Two electrons on a sphere, between two solvable couplings

Two electrons on the surface of a sphere in ℝ³ have H = −½(∇₁² + ∇₂²) + V, with V = 5/r along the chord r, for unit radius. For a radius of 5 bohr the energy is E/25 hartree. E is the lowest level of symmetry ¹Fᵉ, whose states are functions of r times (ζ₁z₂ − ζ₂z₁)(ζ₁² − ζ₂²), with ζ = x + iy.

Bounds are rounded outwards (lower ones down, upper ones up), and λ's fraction of the way between the solvable couplings is rounded down. Relative errors come from the printed numbers.

Write the state as f(r) times the free state with orbital momenta 1 and 3. On f, H = 7 + K + V, and means ⟨…⟩ have the weight r⁵(4 − r²)² on [0, 2]. Here Krᵏ = ¼k(k + 10) rᵏ − k(k + 4) rᵏ⁻². With V = λ/r and ε = E − 7, f = Σcₖrᵏ needs k(k + 4)cₖ = λcₖ₋₁ + [¼(k − 2)(k + 8) − ε]cₖ₋₂, with c₀ = 1.

To end at degree 1 the series needs ε = 11/4, and then c₁ = (1/5)λ and c₂ = −11/48 + (1/60)λ². The largest zero of c₂, λ² = 55/4, λ ≈ 3.70810, gives the nodeless ground state f ≈ 1 + 0.7416r.

To end at degree 2 the series needs ε = 6, and then c₁ = (1/5)λ, c₂ = −1/2 + (1/60)λ² and c₃ = −(23/420)λ + (1/1260)λ³. The largest zero of c₃, λ² = 69, λ ≈ 8.30662, gives likewise f ≈ 1 + 1.661r + 0.6500r².

ε(λ) is concave, being a minimum of linear functions, and λ = 5 lies at least 0.28093 of the way from 3.70810 to 8.30662, so ε ≥ 11/4 + 0.28093 × 13/4 ≥ 3.663. The two exact states, used as trial states, give the tangents 11/4 + 1.2919 × 0.72377 ≤ 3.6851 and 6 − 3.30662 × 0.69186 ≤ 3.7123, whose slopes are their means of 1/r.

At λ = 5 itself, take ε = 3.41, the best from a scan, and stop at degree 2, working with exact coefficients and rounding only for display:
f ≈ 1 + r + 0.1325r²
(K + V − 3.41)f ≈ 0.002500r + 0.3432r².
Both are positive, so Barta gives ε ≥ 3.41.
With 5 and degree 1:
f ≈ 1 + r
(K + V − 5)f ≈ −2.250r.
Their signs differ everywhere, so the mean energy is lower and ε ≤ 5.

⟨Krᵏ⟩ = 0 and ⟨r⟩ = 320/231 give ⟨r²⟩ = 2, ⟨r³⟩ = 1280/429 and ⟨r⁴⟩ = 32/7. So Barta's unrounded f has ⟨f²⟩ ≈ 7.1715, mean 3.41 + 0.2687853 and variance 0.003541. The series ends at degree 3 with one change of sign at λ ≈ 4.478, where the second level is therefore at least 39/4, and it rises with λ, so Temple subtracts 0.003541/(39/4 − 3.6787853).

Against the estimate ε ≈ 3.67824309 from 14 powers:
method | ε | relative error
chord | ≥ 3.663 | 0.41%
series of degree 2 | ≥ 3.41 | 7.3%
Temple | ≥ 3.678202 | 0.0011%
better tangent | ≤ 3.6851 | 0.19%
series of degree 1 | ≤ 5 | 36%
mean of Barta's f | ≤ 3.67879 | 0.015%
Hence 10.678202 ≤ E ≤ 10.67879.